Choosing moments to bound the energy of a nine-site piece of the triangular lattice in the Hubbard model

The sites, with one orbital each, lie on a triangular grid:

   1       2
 3   4   5   6
   7   8
         9

The 13 nearest-neighbour bonds are 3–4–5–6, 7–8–9, 1–3, 1–4, 2–5, 2–6, 3–7, 4–7, 4–8 and 5–8. The Hamiltonian is H = −t Σ hᵢⱼ + U Σ nᵢ↑nᵢ↓, where hᵢⱼ = Σσ (c†ᵢσ cⱼσ + h.c.) hops along a bond. Here t = −1 and U = 4, so energies are in units of |t|.

E₀ is the lowest energy of this finite lattice model with seven electrons. Which of 11 families of constraints raise a lower bound on it most?

Bounds are rounded outwards (lower ones down, upper ones up), and in the table of candidates, shares between 1.5% and 2% are rounded down. Unless stated otherwise, gaps and percentages come from the printed numbers.

The one-electron levels are −2.043, −1.698, −1.299, −1, −0.296, 0, 1.037, 1.927 and 3.373, so seven free electrons leave an open shell, with one in the orbital at −1, at a total of −11.08. With the interaction, the best determinant found gives E₀ ≤ −6.6059, and a Lanczos vector of spin 1/2 over 10,584 determinants gives E₀ ≤ −7.5838. Their difference, 0.9779, serves as the correlation energy.

A ground state chosen with total Sᶻ = ½ makes the matrix ⟨A†B⟩ positive semidefinite for A, B in any list of operators, and has ⟨A†(Σnᵢ − 7)⟩ = ⟨A†(Sᶻ − ½)⟩ = 0, so the least ⟨H⟩ under these conditions is a lower bound. The first list has 1, cᵢσ, nᵢ, nᵢ↑nᵢ↓, cᵢ↑cᵢ↓, the spins Sᵢ and their adjoints. Averaging over the symmetry (2↔6) leaves 398 unknown moments, and the bound is −11.0646. No state has the optimal moments found. They make site 8 empty, single and double with probabilities p₀ = 0.000, p₁ = 1.000 and p₂ = 0.000, for which Cauchy–Schwarz limits √(⟨h₄₈⟩² + ⟨h₅₈⟩² + ⟨h₇₈⟩² + ⟨h₈₉⟩²) to √(8p₁)(√p₀ + √p₂) = 0.00, yet they have √(0.866² + 0.868² + 0.692² + 1.183²) = 1.84.

At site 3 the equations of motion are
  [c₃↑, H] = c₁↑ + c₄↑ + c₇↑ + 4n₃↓c₃↑,
  [n₃↓c₃↑, H] = 4n₃↓c₃↑ + (n₃↓c₁↑ − S⁻₃c₁↓ + c†₁↓c₃↑c₃↓) + (n₃↓c₄↑ − S⁻₃c₄↓ + c†₄↓c₃↑c₃↓) + (n₃↓c₇↑ − S⁻₃c₇↓ + c†₇↓c₃↑c₃↓).
They suggest some of these 11 candidates, each taken together with adjoints, spin-rotated images and i ↔ j:
- Hubbard operators: nᵢ↓cᵢ↑ on the 9 sites
- bond hops: c†ᵢσ cⱼσ′ on the 13 bonds
- bond pairs: cᵢσ cⱼσ′ on the 13 bonds
- spin-dressed electrons: Sᶻᵢcⱼ↑ + S⁻ᵢcⱼ↓ on the 13 bonds
- charge-dressed electrons: nᵢcⱼ↑ on the 13 bonds
- pair-dressed holes: c†ⱼ↓cᵢ↑cᵢ↓ on the 13 bonds
- exchange operators: Sᵢ·Sⱼ on the 13 bonds
- distant pair dressings: c†ₖ↓cᵢ↑cᵢ↓ on the 13 pairs i, k two bonds apart
- distant pairs: cᵢσ cₖσ′ on the 13 pairs i, k two bonds apart
- two-site density matrices: ρ ⪰ 0 on the 13 bonds
- stationarity conditions: ⟨[H, A†B]⟩ = 0, true of any eigenstate, for A and B of the form cᵢ↑ or nᵢ↓cᵢ↑

Each round tries every candidate left. The table gives the share of the remaining gap that it closes, and the best is kept. A row ends when its family is kept, and too large means over 3500 moments. We stop after six rounds. Figures for sets whose bounds aren't printed use unrounded values.

candidate | round 1 | round 2 | round 3 | round 4 | round 5 | round 6
Hubbard operators | 69% | 30%
bond hops | 70%
bond pairs | 24% | 22% | 21% | 5% | 4%
spin-dressed electrons | 0% | 14% | 59%
charge-dressed electrons | 23% | 5% | 21% | too large | too large | too large
pair-dressed holes | 30% | 11% | 11% | too large | too large | too large
exchange operators | 0% | 0.4% | 1.7% | 4% | 4% | 6%
distant pair dressings | 9% | 0.1% | 2% | too large | too large | too large
distant pairs | 3% | 1.6% | 1.6% | 0.1% | <0.1% | 3%
two-site density matrices | 31% | 7% | 11% | 7%
stationarity conditions | 0% | 1% | 6% | 2% | 3% | 4%

round | added | moments | largest block | seconds for the kept set | E₀ ≥ | gap/correlation energy
1 | bond hops | 1558 | 69 | 2.2 | −8.6343 | 107%
2 | Hubbard operators | 1684 | 69 | 4.2 | −8.3225 | 76%
3 | spin-dressed electrons | 2521 | 69 | 9.6 | −7.8839 | 31%
4 | two-site density matrices | 2521 | 69 | 6.7 | −7.8630 | 29%
5 | bond pairs | 2793 | 69 | 9.7 | −7.8520 | 27%
6 | exchange operators | 3224 | 81 | 16 | −7.8371 | 26%

The spin-dressed electrons work together with the Hubbard operators: they raise the bound by 0.149 in round 2, but by 0.4386 in round 3. Once the bond hops are in, the gain from Hubbard operators falls from 2.417 to 0.3118. Leaving one family out of the final set multiplies its gap by 1.15 (bond hops), 2.4 (Hubbard operators), 2.1 (spin-dressed electrons), 1.07 (two-site density matrices), 1.06 (bond pairs) and 1.06 (exchange operators).

Here are some uncertified moments of the optima found, beside the symmetry-averaged trial state's. Some spin correlations are left out.

moment | round 1 | round 2 | round 6 | trial state
⟨n₁⟩ | 0.752 | 0.767 | 0.760 | 0.741
⟨n₂⟩ | 0.748 | 0.770 | 0.727 | 0.714
⟨n₃⟩ | 0.786 | 0.781 | 0.791 | 0.802
⟨n₄⟩ | 0.846 | 0.827 | 0.850 | 0.854
⟨n₅⟩ | 0.814 | 0.809 | 0.811 | 0.827
⟨n₁↑n₁↓⟩ | 0.021 | 0.022 | 0.029 | 0.036
⟨n₂↑n₂↓⟩ | 0.008 | 0.011 | 0.010 | 0.009
⟨n₃↑n₃↓⟩ | 0.020 | 0.026 | 0.046 | 0.063
⟨n₄↑n₄↓⟩ | 0.048 | 0.049 | 0.080 | 0.092
⟨n₅↑n₅↓⟩ | 0.056 | 0.050 | 0.075 | 0.093
⟨h₁₃⟩ | −0.762 | −0.812 | −0.818 | −0.867
⟨h₁₄⟩ | −0.879 | −0.828 | −0.823 | −0.796
⟨h₂₅⟩ | −0.728 | −0.692 | −0.723 | −0.749
⟨h₂₆⟩ | −0.679 | −0.755 | −0.616 | −0.571
⟨h₃₄⟩ | −0.405 | −0.399 | −0.401 | −0.373
⟨S₁·S₃⟩ | – | – | −0.131 | −0.126
⟨S₁·S₄⟩ | – | – | −0.160 | −0.128
⟨S₂·S₅⟩ | – | – | −0.052 | −0.055
⟨S₂·S₆⟩ | – | – | 0.036 | 0.100

The mean occupations per one-electron orbital, each rounded on its own, are:

level | round 1 | round 2 | round 6 | trial state
−2.043 | 1.984 | 1.799 | 1.825 | 1.813
−1.698 | 1.763 | 1.593 | 1.694 | 1.704
−1.299 | 1.487 | 1.507 | 1.592 | 1.706
−1.000 | 1.087 | 1.147 | 1.035 | 1.000
−0.296 | 0.342 | 0.440 | 0.357 | 0.315
0.000 | 0.090 | 0.429 | 0.277 | 0.209
1.037 | 0.108 | 0.016 | 0.115 | 0.139
1.927 | 0.052 | 0.027 | 0.062 | 0.063
3.373 | 0.086 | 0.041 | 0.043 | 0.051

With the multipliers checked in interval arithmetic, the families kept give −7.8371 ≤ E₀ ≤ −7.5838. For other values of U, here is the bracket with the first list and Hubbard operators, and the share of it that one more family closes.

U | −8 | −2 | 1 | 2 | 8 | 16
E₀ ≤ | −29.174 | −14.321 | −9.850 | −8.874 | −6.442 | −5.741
E₀ ≥ | −30.776 | −14.971 | −9.976 | −9.298 | −8.247 | −8.026
bond hops | 16% | 29% | 18% | 28% | 27% | 22%
bond pairs | 0% | 0% | 0% | 1% | 0% | 0%
spin-dressed electrons | 17% | 29% | 68% | 69% | 72% | 72%
charge-dressed electrons | 38% | 43% | 39% | 36% | 43% | 49%
pair-dressed holes | 25% | 23% | 21% | 15% | 5% | 2%
exchange operators | 0% | 0% | 0% | 0% | 0% | 0%
distant pair dressings | 10% | 9% | 6% | 3% | 1% | 0.5%
distant pairs | 0% | 0% | 0% | 0% | 0% | <0.1%
two-site density matrices | 20% | 22% | 17% | 21% | 35% | 42%
stationarity conditions | 3% | 2% | 5% | 4% | 5% | 3%